Three proposed lower bounds for masses 3/2, 1 and ∞ and charges −1, −3/4 and 2

In the 3D continuum (ħ = 1), three particles with masses 3/2, 1 and ∞ and charges −1, −3/4 and 2 have
H = p₁²/3 + p₂²/2 + 3/(4r₁₂) − 2/r₁₃ − 3/(2r₂₃).
E is the bottom of the spectrum, with particle 3 fixed.
Test these claims.
(a) The state exp(−3r₁₃ − 3r₂₃/2) minimizes the rest of H, and any change to it costs energy, so adding its repulsion gives E ≥ −33/8 + (3/4)·11/9.
(b) 1/r₁₂ ≥ 1/(r₁₃ + r₂₃) ≥ (1/r₁₃ + 1/r₂₃)/4 lowers both attractions by 3/16, so E ≥ −(3/2)·(29/16)²/2 − (21/16)²/2.
(c) In exp(−3r₁₃ − 3r₂₃/2), H has a mean of −3.20833 and a variance of 0.6259. The continuum starts at −3, so by Temple's inequality E ≥ −3.20833 − 0.6259/(3.20833 − 3).

Final and intermediate bounds are rounded outwards (lower ones down, upper ones up) unless marked otherwise, with their coefficients rounded in the safe direction and a claim's variance up. The gap comes from the printed bounds.

1. A trial state. Any state's mean energy bounds E from above. Put r₁₂ = x + y, r₁₃ = x + z, r₂₃ = y + z, with volume r₁₂r₁₃r₂₃ dx dy dz. For the weight exp(−αx − βy − γz), let Π = αβγ. In units of 1/Π³, the overlap (the integral of 1) is 2(α + β + γ)(αβ + αγ + βγ) − 4Π, and the integral of 1/r₁₂ is 2α²β² + (α + β + γ)Π. By parts, ψ = e^(−F) has ⟨p²⟩ = ⟨∇²F⟩/2. Take ψ = exp(r₁₂/2 − 13r₁₃/2 − 5r₂₃/2).
ψ² has (α, β, γ) = (12, 4, 18), Π = 864 and overlap 2·34·336 − 4·864 = 19392. 1/r₁₂ gives 2·48² + 29376 = 33984, 1/r₁₃ gives 2·216² + 29376 = 122688 and 1/r₂₃ gives 2·72² + 29376 = 39744.
Then p₁² gives −(1/2)·33984 + (13/2)·122688 = 780480 and p₂² gives −(1/2)·33984 + (5/2)·39744 = 82368. The kinetic energy is (1/3)·780480 + (1/2)·82368 = 301344 and the net attraction is −(3/4)·33984 + 2·122688 + (3/2)·39744 = 279504.
Multiplying the exponents by λ gives ⟨H⟩ ≤ 15.540λ² − 14.413λ. At λ ≈ 0.4637, E ≤ −14.413²/(4·15.540) ≤ −3.341.

2. A bound that holds. Without 3/(4r₁₂) the ground state is exp(−3r₁₃ − 3r₂₃/2), at −3 − 9/8 = −33/8, and the next level is 27/32 higher. The bare ground state has ⟨r₁₂⟩ = 3/6 + 3/3 − (3·3² + 7·3·(3/2) + 3·(3/2)²)/(2·(9/2)³) = 185/162, so by Cauchy–Schwarz 3/(4r₁₂) is at least (3/4)/(185/162) times its projector. That lifts this one state and leaves the next level where it is.
E ≥ −33/8 + min((3/4)/(185/162), 27/32) = −5133/1480 ≥ −3.469.

3. The claims.
(a) comes to −3.209 (rounded down), and is false: the trial state lies at least 0.132 below it. A small change costs only at second order, and lowers the repulsion at first order. First-order perturbation theory is an upper bound.
(b) comes to −3.326 (rounded down), and is false: the trial state lies at least 0.015 below it. The second inequality is reversed: at the radii 1/3 and 2 its sides are 0.429 and 0.875.
(c) comes to −6.212 (rounded up). That's true, as E ≥ −3.469, but the argument fails. Temple needs a lower bound on the second level, and the tail −3/(4r) puts infinitely many levels below −3. Dropping the repulsion proves only that the second level is at least −105/32.

Result: −3.469 ≤ E ≤ −3.341. The gap is 3.8% of the trial state's total binding, 3.341.